A bulk exciton with Rashba coupling in both bands

In effective atomic units, H = ½p² + 0.25(σ_xp_y − σ_yp_x) − 0.1(τ_xp_y − τ_yp_x) − 1/r describes the relative motion at zero total momentum, with Pauli matrices σ and τ for the two carriers and no exchange. Enclose E, the lowest level with J_z = L_z + (σ_z + τ_z)/2 = 1 and odd parity in z, in the 3D continuum.

Bounds are rounded outwards (lower ones down, upper ones up), and each ε up to which W ≥ 0 is proved is rounded down. Gaps and percentages come from the printed numbers.

Without the attraction, H₀ has the lowest band ½p² − √((0.35p_y)² + (0.35p_x)²). Its minimum is at |p| = 0.35, where the energy is E₀ = −0.35²/2 = −0.06125.

Absorbing the coupling into a matrix gauge field costs at most (0.1225 + 0.1225)/2, so the diamagnetic inequality in z > 0 gives E ≥ −0.125 − 0.1225 = −0.2475. Giving 0.29p² to the attraction puts its lowest level in this sector, n = 2, at −0.125/0.58. Then the band of H₀ − 0.29p² starts at −0.35²/0.84 = −7/48. Together, E ≥ −0.3614. From above, the trial function r e^(−λr) with nℓ, m, spin = 2p, 0, ↑↑ has ⟨H⟩ = 0.5λ² − 0.5λ, and λ = 0.5 gives E ≤ −0.125.

To prove E ≥ ε, show that H − ε has no negative eigenvalue. For a share t of the kinetic energy, write H − ε = [t(p² + λ²)/2 − 1/r] + W. The bracket is diagonal in the Sturmians, which are Coulomb functions with the common exponent λ and ⟨1/r⟩ = 1. Its entries are tλn − 1, with n = radial nodes + ℓ + 1, so only the first few are negative. If W ≥ 0, then W ≥ WP(PWP)⁻¹PW for any projector P (Aronszajn), and with P on a few Sturmians that leaves a finite matrix. For one function φ, with w = ⟨s, Wφ⟩ on each Sturmian s, the determinant changes sign, so that one negative eigenvalue is lifted, if ⟨φ, Wφ⟩ + Σw²/(tλn − 1) < 0. Sturmians left out of a table have w = 0.

Take t = 0.53, λ = 0.7 and ε = −0.268. Then the band of H₀ − 0.265p² starts at −0.35²/0.94 = −49/376. That is at least ε + tλ²/2 = −0.13815, so W ≥ 0. For the single Sturmian φ with nℓ, m, spin = 2p, 0, ↑↑,
  Wφ = [0.658/r + 0.023 + 0.25(σ_xp_y − σ_yp_x) − 0.1(τ_xp_y − τ_yp_x)]φ.
The table has each operator's element between s and φ at λ = 1. By scaling, w is their sum with the weights 0.023/0.7 ≈ 0.032857, 0.25 and −0.1, plus 0.658 for s = φ.
s (nℓ, m, spin) | overlap | σ_xp_y − σ_yp_x | τ_xp_y − τ_yp_x | w | tλn − 1 | w²/(tλn − 1)
2p, 0, ↑↑ | 2 | 0 | 0 | 0.7237 | −0.258 | −2.030
3p, 0, ↑↑ | −1 | 0 | 0 | −0.03286 | 0.113 | 0.009556
3d, 1, ↑↓ | 0 | 0 | −√2 | 0.1414 | 0.113 | 0.1769
3d, 1, ↓↑ | 0 | −√2 | 0 | −0.3536 | 0.113 | 1.106
The last column and ⟨φ, Wφ⟩ = 0.7237 add up to −0.014 < 0. That lifts the bracket's only negative entry, so E ≥ −0.268.

Now P takes all Sturmians with n ≤ N. The upper bound is Rayleigh–Ritz's in the same shells, with its own λ, and both are checked in interval arithmetic.
N | functions | λ | t | lower | upper | gap/binding | seconds, given λ
2 | 1 | 0.7 | 0.53 | −0.267 | −0.125 | 1.0 | 0.008
3 | 4 | 0.65 | 0.48 | −0.220 | −0.175 | 0.33 | 0.008
4 | 9 | 0.65 | 0.44 | −0.2024 | −0.1929 | 0.070 | 0.008
6 | 25 | 0.65 | 0.427 | −0.19744 | −0.19713 | 0.0023 | 0.01
8 | 49 | 0.65 | 0.427 | −0.1973051 | −0.1972978 | 5.4e-5 | 0.02
11 | 100 | 0.65 | 0.42 | −0.197302335 | −0.197302314 | 1.5e-7 | 0.02
The binding energy obeys 0.136052314 ≤ E₀ − E ≤ 0.136052335, and relative gaps use its lower end. The earlier lower bounds fall short of the best upper one by 37% (diamagnetic inequality), 121% (shared kinetic energy) and 52% (one-function projection).

Perturbation theory from −1/8 adds −0.0725 (ℓ = 2) at second order. Its total, −0.197500, is below the best lower bound by 0.15% of the binding energy.

Keeping only the lowest angular momenta, at N = 8 and the same λ, with t searched afresh:
max ℓ | its weight in ψ at N = 11 (uncertified) | lower | upper
1 | 0.4956 | −0.265 | −0.124
2 | 0.3540 | −0.220 | −0.176
3 | 0.1245 | −0.2024 | −0.1935
4 | 0.0208 | −0.19809 | −0.19643
5 | 0.0044 | −0.19742 | −0.19717

At N = 8 and λ = 0.65, a small t leaves more Sturmians with tλn < 1, and a large t makes W ≥ 0 fail sooner:
t | 1/(tλ) | W ≥ 0 is proved up to ε = | lower
0.04 | 38.5 | −0.0723 | none found
0.1 | 15.4 | −0.0892 | none found
0.2 | 7.69 | −0.1189 | −0.197388
0.427 | 3.60 | −0.1971 | −0.1973051
0.71 | 2.17 | −0.3612 | −0.362

The best Ritz function's moments (uncertified), with the first trial's in brackets, are ⟨1/r⟩ ≈ 0.251 (0.250), ⟨r⟩ ≈ 4.94 (5.00), ⟨σ_xp_y − σ_yp_x⟩ ≈ −0.426 (0), ⟨τ_xp_y − τ_yp_x⟩ ≈ 0.369 (0), ⟨σ_z⟩ ≈ 0.335 (1.00) and ⟨σ·τ⟩ ≈ −0.456 (1.00).

Other levels, bounded the same way:
sector | level | lower | upper | level − E ≥ | ≤
J_z = 0, even mirror parity, even in z | 1 | −0.52203 | −0.52202 | −0.32473 | −0.32471
J_z = 0, odd mirror parity, even in z | 1 | −0.61163 | −0.61162 | −0.41433 | −0.41431
J_z = 1, even in z | 1 | −0.57237 | −0.57236 | −0.37507 | −0.37505

Varying a factor on the coupling:
factor | E₀ | binding at least | at most
0.3 | −0.005513 | 0.12600 | 0.12601
0.7 | −0.03001 | 0.13049 | 0.13050
1 | −0.06125 | 0.13605 | 0.13606
1.4 | −0.1201 | 0.14486 | 0.14487